The mixture A₃B₂C in a three-dimensional trap, with Gaussian forces

Three bosons A of mass 1, two bosons B of mass 6 and one particle C of mass 1 move in ℝ³, each with p²/2m + ½mx² (ħ = ω = 1). A pair at distance r has V = 0 for AA, V = 2 exp(−r²) for AB, V = 4 exp(−r²) for AC, V = exp(−r²) for BB and V = −exp(−r²) for BC. E is the ground-state energy.

Bounds, including those on the pairs' levels, are rounded outwards (lower ones down, upper ones up). The gap and percentages come from the printed numbers.

The total mass is 3 + 12 + 1 = 16. Post's identity makes H − 3/2 a sum of pair terms ½wp² + ½kr² + V, with k = mm′/16 and w = (m + m′)²/(16mm′). Bazley's projection certifies their levels.
pair | number | k | w | √(wk) | first order | level ≥
AA | 3 | 1/16 | 1/4 | 0.1250 | 0.1875 + 0 | 0.1875
AB | 6 | 3/8 | 49/96 | 0.4375 | 0.6563 + 0.6271 | 1.0784
AC | 3 | 1/16 | 1/4 | 0.1250 | 0.1875 + 0.7698 | 0.3621
BB | 1 | 9/4 | 1/4 | 0.7500 | 1.1250 + 0.6495 | 1.7440
BC | 2 | 3/8 | 49/96 | 0.4375 | 0.6563 − 0.3136 | 0.2827
So E ≥ 1.5 + 3 × 0.1875 + 6 × 1.0784 + 3 × 0.3621 + 1.7440 + 2 × 0.2827 = 11.9286.

The internal kinetic energy of A₃ and B₂ can be reshared, since any normalized mix of pᵢ − P/N, pⱼ − P′/N′ and two species' relative momentum is conjugate to r, with P and P′ their total momenta. A share s from N bosons of total mass M gives like pairs w = 4s/M, and n unlike pairs √w = Σ√(s(N − 1)²/Mn) + √((M + M′)²/16MM′n). A gives 0.32 (was 3/16) to AA, 0.59 (was 3/4) to AB and 0.09 (was 1/16) to AC; B gives 0.13 (was 3/16) to AB, 0.67 (was 3/4) to BB and 0.2 (was 1/16) to BC (0.42 s to optimize).
pair | w, rounded down | √(wk) | first order | level ≥
AA | 0.32 × 4/3 ≥ 0.42666 | 0.163298 | 0.2449 + 0 | 0.2449
AB | [√(0.59 × 2/9) + √(0.13 × 1/72) + √(25/384)]² ≥ 0.43525 | 0.4040 | 0.6060 + 0.6680 | 1.0438
AC | [√(0.09 × 4/9) + √(1/9)]² ≥ 0.28444 | 0.1333 | 0.2000 + 0.7212 | 0.3734
BB | 0.67 × 1/3 ≥ 0.22333 | 0.70887 | 1.0633 + 0.6631 | 1.6954
BC | [√(0.2 × 1/24) + √(169/384)]² ≥ 0.56955 | 0.4621 | 0.6932 − 0.2998 | 0.3375
Now E ≥ 1.5 + 3 × 0.2449 + 6 × 1.0438 + 3 × 0.3734 + 1.6954 + 2 × 0.3375 = 11.9881.

From above take exp(−½Σar²), with a = 0.084 for AA, 0.21 for AB, −0.061 for AC, 1.8 for BB and 0.55 for BC. A pair has ⟨r²⟩ = (3/2)R and ⟨exp(−r²)⟩ = (1 + R)^(−3/2), where R is its resistance in a network of conductances a. Modes within A have stiffness 3 × 0.084 + 2 × 0.21 − 1 × 0.061 = 0.611 and within B have stiffness 3 × 0.21 + 2 × 1.8 + 1 × 0.55 = 4.78. Energies are rounded up.
pair | R | (3/4)a(1/m + 1/m′) | (3/4)kR | ⟨V⟩ | all such pairs
AA | 2/0.611 ≈ 3.273 | 0.1260 | 0.1535 | 0 | 0.8385
AB | (2/3)/0.611 + (1/2)/4.78 + 1/1.040 ≈ 2.157 | 0.1838 | 0.6067 | 0.3566 | 6.8826
AC | (2/3)/0.611 + 1/0.40429 ≈ 3.5646 | −0.0915 | 0.1671 | 0.4102 | 1.4574
BB | 2/4.78 ≈ 0.4184 | 0.4500 | 0.7061 | 0.5920 | 1.7481
BC | (1/2)/4.78 + 1/0.8859 ≈ 1.2334 | 0.4813 | 0.3469 | −0.2996 | 1.0572
With the centre of mass, E ≤ 13.4838.

So 11.9881 ≤ E ≤ 13.4838. The gap 1.4957 is 33% of the trial state's Σ|⟨V⟩| = 4.56, and resharing closed 4% of Post's. Gaussians of the unrounded widths overshoot the reshared levels by totals of 0.0191 for AA, 0.4251 for AB, 0.7912 for AC, 0.0030 for BB and 0.1123 for BC, leaving 0.1450 for the trial state's extra kinetic energy and rounding. Repulsion wins, as E is above the free 9.

Changing only AB gives:
V for AB | A's share to AB | Post | reshared | upper
−2 exp(−r²) | 0.925 | 4.273 | 4.625 | 6.608
exp(−r²) | 0.629 | 10.935 | 10.981 | 12.316
4 exp(−r²) | 0.632 | 13.071 | 13.118 | 15.347